Interstitial ordering on the fcc lattice, with a hard core, V₄ and V₆

The infinite fcc lattice consists of the integer points (x, y, z) with x + y + z even, with metric R² = x² + y² + z². Each site has an occupation n = 0 or 1, and H = Σ V nᵢnⱼ, counting each pair once, with couplings labelled by symmetry class. No two particles may form a pair of class 1, 2 or 3. The particles model guest atoms in the octahedral holes of an fcc host, ignoring any lower symmetry of the host.

class | R² | example | pairs per site
1 | 2 | (0,0,0) to (1,1,0) | 6
2 | 4 | (0,0,0) to (2,0,0) | 3
3 | 6 | (0,0,0) to (2,1,1) | 12
4 | 8 | (0,0,0) to (2,2,0) | 6
6 | 12 | (0,0,0) to (2,2,2) | 4

Bound the least energy per site E₀ at each filling θ from 0 to close packing, for (V₄, V₆) = (2, −1).

With spatial averages θ = ⟨n⟩ and P = ⟨nᵢnⱼ⟩, the energy per site is E = 6V₄P₄ + 4V₆P₆. An inequality that holds in every state of a small cluster can be averaged over all the cluster's symmetry images. That makes it a linear constraint on these moments in any configuration, periodic or not. Below, a, b, c, … are the values on a cluster's sites, in order, and brackets give the classes of their pairs. Coexisting domains of two structures attain the chord between their points (θ, E). Kanamori's method proves a chord to be E₀ by writing E minus the chord as a sum of nonnegative terms.

For (2, −1), E = 12P₄ − 4P₆. A search of periodic cells suggests these structures, with moments (θ, P₄, P₆):
I: the empty lattice; (0, 0, 0); E = 0
II: particles only at (0,0,0), with periods (2,2,2), (2,−2,2), (−2,2,2) (16-site cell); (1/16, 0, 1/16); E = −1/4
III: particles only where 4x − y + 3z ≡ 0 mod 13 (13-site cell); (1/13, 0, 1/52); E = −1/13
IV: particles only at (0,0,0), with periods (2,2,0), (2,0,2), (0,2,2) (8-site cell); (1/8, 1/8, 0); E = 3/2

On the right triangle a (0,0,0), b (2,2,0), c (0,0,2) [ac excluded; ab in class 4; bc in 6], the integer N = a−b+c has ⟨N⟩ = θ and ⟨N²⟩ = 3θ − 2P₄ − 2P₆, so N(N−1) ≥ 0 gives L₁ = θ − P₄ − P₆ ≥ 0.
Chord I–II is exact, as E + 4θ = 4L₁ + 16P₄ ≥ 0.
On the 21-site cluster a (1,0,−1), b (0,1,−1), c (2,1,−1), d (1,2,−1), e (1,−1,0), f (0,0,0), g (2,0,0), k (−1,1,0), l (1,1,0), m (0,2,0), o (2,2,0), p (0,−1,1), r (−1,0,1), s (1,0,1), t (0,1,1), u (2,1,1), v (1,2,1), w (0,0,2), β (2,0,2), γ (1,1,2), ζ (0,2,2), add these lines, whose means follow the arrows:
  β + ζ − (a + b + e + f + g + k + l + m + o + s + t + u + v + γ) → −12θ
  ar + av + bp + bu + ek + eγ + fo + gm + kγ − (fβ + fζ) → 7P₄
  −(cp + dr + gζ + mβ) → −4P₆
  aγ + bγ + em + eo + ev + gk + ko + ku − (aβ + bζ + pζ + rβ) − 2(cβ + dζ) → 0, in a further class 5, with R² = 10
  cr + dp + eζ + kβ − (aζ + bβ + cw + dw) → 0, in a further class 7, with R² = 14
Over 111 allowed states the least sum is −1, so L₂ = 1 − 12θ + 7P₄ − 4P₆ ≥ 0.
Chord II–III is exact, as E − (12θ − 1) = L₂ + 5P₄ ≥ 0.
On a (1,0,−1), b (0,1,−1), c (2,1,−1), d (1,−1,0), e (0,0,0), f (2,0,0), g (−1,1,0), k (1,1,0), l (3,1,0), m (0,2,0), o (2,2,0), p (0,−1,1), r (2,−1,1), s (1,0,1), t (0,1,1), u (2,1,1), v (1,2,1), w (1,−1,2), β (0,0,2), γ (2,0,2), ζ (1,1,2), add:
  4(g + l) − 3(a + v) − 6(d + e + f + k + p + r + s + t + u + w + β + γ + ζ) → −76θ
  6(dζ + eγ + fβ + kw + pu + rt) − 2(dg + dl + gζ + lζ) → 28P₄
  −4(gw + lw) → −8P₆
  3(aw + aβ + aγ + aζ + dv + pv + rv + vw) − 2(bl + cg + go + lm) − 4(el + fg + gu + lt) → 0, in class 5
  2(bw + cw + mw + ow) − 2(gr + gγ + lp + lβ) → 0, in class 7
Over 111 allowed states the least sum is −6, so L₃ = 3 − 38θ + 14P₄ − 4P₆ ≥ 0.
On the sites of L₃, add:
  4(g + l) − 3(a + d + e + f + k + p + r + s + t + u + v + w + β + γ + ζ) → −37θ
  3(av + dζ + eγ + fβ + kw + pu + rt) − 2(dg + dl + gζ + lζ) → 13P₄
  −4(gw + lw) → −8P₆
  3(aw + aβ + aγ + aζ + dv + pv + rv + vw) − 2(bl + cg + go + lm) − 4(el + fg + gu + lt) → 0, in class 5
  2(bw + cw + mw + ow) − 2(gr + gγ + lp + lβ) → 0, in class 7
Over 111 allowed states the least sum is −3, so L₄ = 3 − 37θ + 13P₄ − 8P₆ ≥ 0.
Chord III–IV is exact, as E − ((164/5)θ − 13/5) = (11/15)L₃ + (2/15)L₄ ≥ 0.
Also 1/8 − θ = (7/12)L₁ + (1/24)L₃ + (3/4)P₆, so IV is close-packed.

So at chemical potential μ the ground state has θ = 1/16 for −4 < μ < 12 and θ = 1/13 for 12 < μ < 164/5. A linear program at fixed θ also bounds E₀, starting from the range that the one-site moment leaves each term alone (Fréchet's inequalities). The table gives its bound at the θ of II, III and IV as larger clusters are admitted, and the worst gap there, relative to |E| = 3/2 of IV.

θ | 1/16 | 1/13 | 1/8 | gap
each term alone (Fréchet) | −1/4 | −4/13 | −1/2 | 133%
plus L on ≤ 3 sites | −1/4 | −4/13 | −1/2 | 133%
plus L on ≤ 21 sites | −1/4 | −1/13 | 3/2 | 0

The searches whose results were kept took 0.3 s, with candidate clusters and inequalities already listed.